Exactly solvable pieces for the SU(3) Heisenberg model on the square-kagome lattice, J = (1, 1)

SU(3) spins, each with three colours, sit on the infinite square-kagome lattice (corner-sharing triangles around squares and octagons). Its 2D cell has six sites (A1, A2, B1 to B4), and B2(0,1) is B2 shifted by (0,1) cells. Each cell's twelve bonds form two symmetry classes:
class 1, J₁ = 1: A1–B1, A1–B2(0,1), A1–B3, A1–B4(0,1), A2–B1(−1,0), A2–B2(−1,0), A2–B3, A2–B4 (making a connected net)
class 2, J₂ = 1: B1–B2, B1–B3, B2–B4, B3–B4 (making squares)
H = Σ J Pᵢⱼ counts each bond once, and Pᵢⱼ swaps two sites' colours. Bound the ground-state energy per site, e.

Decimal bounds are rounded outwards (lower ones down, upper ones up). Gaps and percentages come from the printed numbers.

Let pₖ be the mean of ⟨P⟩ over class k. The classes have 4/3 and 2/3 bonds per site, so e = (4/3)p₁ + (2/3)p₂. An operator inequality on a small piece, averaged over its symmetry copies, constrains p₁ and p₂ in any state. Minimizing e under such constraints gives a lower bound. A piece's sites are numbered as listed. The sum C of all swaps within a set equals Σ (column − row) over the boxes of its Young diagram, which has at most three rows, and subsets' diagrams combine by the Littlewood–Richardson rule. Diagrams are given by row lengths, in the order of the C terms.

Single bonds allow −1 ≤ p₁, p₂ ≤ 1, so e ≥ −2, with the optimum p = (−1, −1).

Stars.
(a) On the four-arm star {A1, B1, B3, B2(0,1), B4(0,1)}, P₁₂+P₁₃+P₁₄+P₁₅ = C(1…5) − C(2…5) has minimum −2, at [2,2,1] [2,2] (C = −2, 0) and [3,1,1] [3,1] (C = 0, 2), and next −1, at [4,1] [4] (C = 5, 6). Its four bonds of class 1 give 4p₁ ≥ −2, which the last optimum's −4 violates.
(b) The four-arm star {B1, A1, B2, B3, A2(1,0)} has the levels of (a). Its bonds 1–2, 1–5 (class 1) and 1–3, 1–4 (class 2) give 2p₁ + 2p₂ ≥ −2, which the last optimum's −4 violates.
By (a) and (b), e = (1/6)(4p₁) + (1/3)(2p₁ + 2p₂) ≥ −1/3 − 2/3 = −1, now at p = (−1/2, −1/2).

Simplices gain nothing, as p = (−1/2, −1/2) still satisfies the one inequality kept for these pieces: 2p₁ + p₂ ≥ −3, from equal weights on the triangle {A1, B1, B3}.

Complete multipartite pieces.
(c) On the square {B1, B4, B2, B3} (opposite corners first), P₁₃+P₁₄+P₂₃+P₂₄ = C(1…4) − C(3,4) − C(1,2) has minimum −2, at [2,1,1] [2] [1,1] (C = −2, 1, −1) and [2,2] [2] [2] (C = 0, 1, 1), up to swapping like groups of sites, and next 0, for example at [2,1,1] [1,1] [1,1] (C = −2, −1, −1). Its four bonds of class 2 give 4p₂ ≥ −2, which the last optimum's −2 just meets.
They gain nothing, as p = (−1/2, −1/2) still satisfies the one inequality kept for these pieces.

Pieces with weighted inner bonds gain nothing, as p = (−1/2, −1/2) still satisfies all 7 inequalities kept for these pieces, which aren't listed here.

Trial states give upper bounds.
A group of n sites, antisymmetrized in n colours, has P = −1 inside. Between groups of n and m sites with s colours in common, ⟨P⟩ = s/(nm).
Colour {A1, B2(0,1)} with 1,2, {A2, B3} with 1,2, {B1} with 3 and {B4} with 3, and repeat in every cell. Then p₁ = (2 × (−1) + 4 × 0 + 2 × 1/2)/8 = −1/8 and p₂ = 0, so e ≤ −1/6 < −0.1666.
Colour {A1, B2(0,1), B4(0,1)} with 1,2,3, {A2, B3, B4} with 1,2,3, {B1, B2, A2(1,0)} with 1,2,3 and {A1(0,1), B1(0,1), B3(0,1)} with 1,2,3, and repeat by (1,1) and (1,−1). Then p₁ = (8 × (−1) + 8 × 1/3)/16 = −1/3 and p₂ = (4 × (−1) + 4 × 1/3)/8 = −1/3, so e ≤ −2/3 < −0.6666.
Random colours have e = 2/3, and the second state gains 4/3 on that.

Each row keeps the pieces above it, except in the last column. Gaps run from the exact fractions above to the −2/3 of the second state, relative to that gain.
pieces added | inequalities kept for these pieces (the strongest for each left side) | e ≥ | gap | e ≥ from these and single bonds
single bonds | 4 | −2.0000 | 100% | −2.0000
stars | 5 | −1.0000 | 25% | −1.0000
simplices | 1 | −1.0000 | 25% | −2.0000
complete multipartite pieces | 1 | −1.0000 | 25% | −1.6667
pieces with weighted inner bonds | 7 | −1.0000 | 25% | −2.0000
The last column also rests on:
  for complete multipartite pieces, e = (4/3)p₁ + (1/6)(4p₂) ≥ −4/3 − 1/3 = −5/3
Of the inequalities kept in all rows together, ten aren't printed above, as no bound in the table needs them.

So −1.0000 ≤ e ≤ −0.6666. The second state leaves slack 2/3 in (a) and 2/3 in (b). Multiplied by 1/6 and 1/3, that is 33% and 67% of the gap of 1/3. With e ≤ −2/3, single bonds and the lettered inequalities force −0.500 ≤ p₁ ≤ −0.250; −0.500 ≤ p₂ ≤ 0.000. Separable pairs have p₁ ≥ 0, so there are entangled bonds in class 1.

With unweighted pieces alone, the bound depends on the number of colours as follows:
colours | inequalities that decide | e ≥
2 | 2p₁ + p₂ ≥ 0 (triangle) | 0
3 | 4p₁ ≥ −2 (four-arm star); 2p₁ + 2p₂ ≥ −2 (four-arm star) | −1
4 | 4p₁ ≥ −3 (four-arm star); 2p₁ + 2p₂ ≥ −3 (four-arm star) | −3/2
5, 6 or 8 | p₁ ≥ −1 (bond); p₂ ≥ −1 (bond) | −2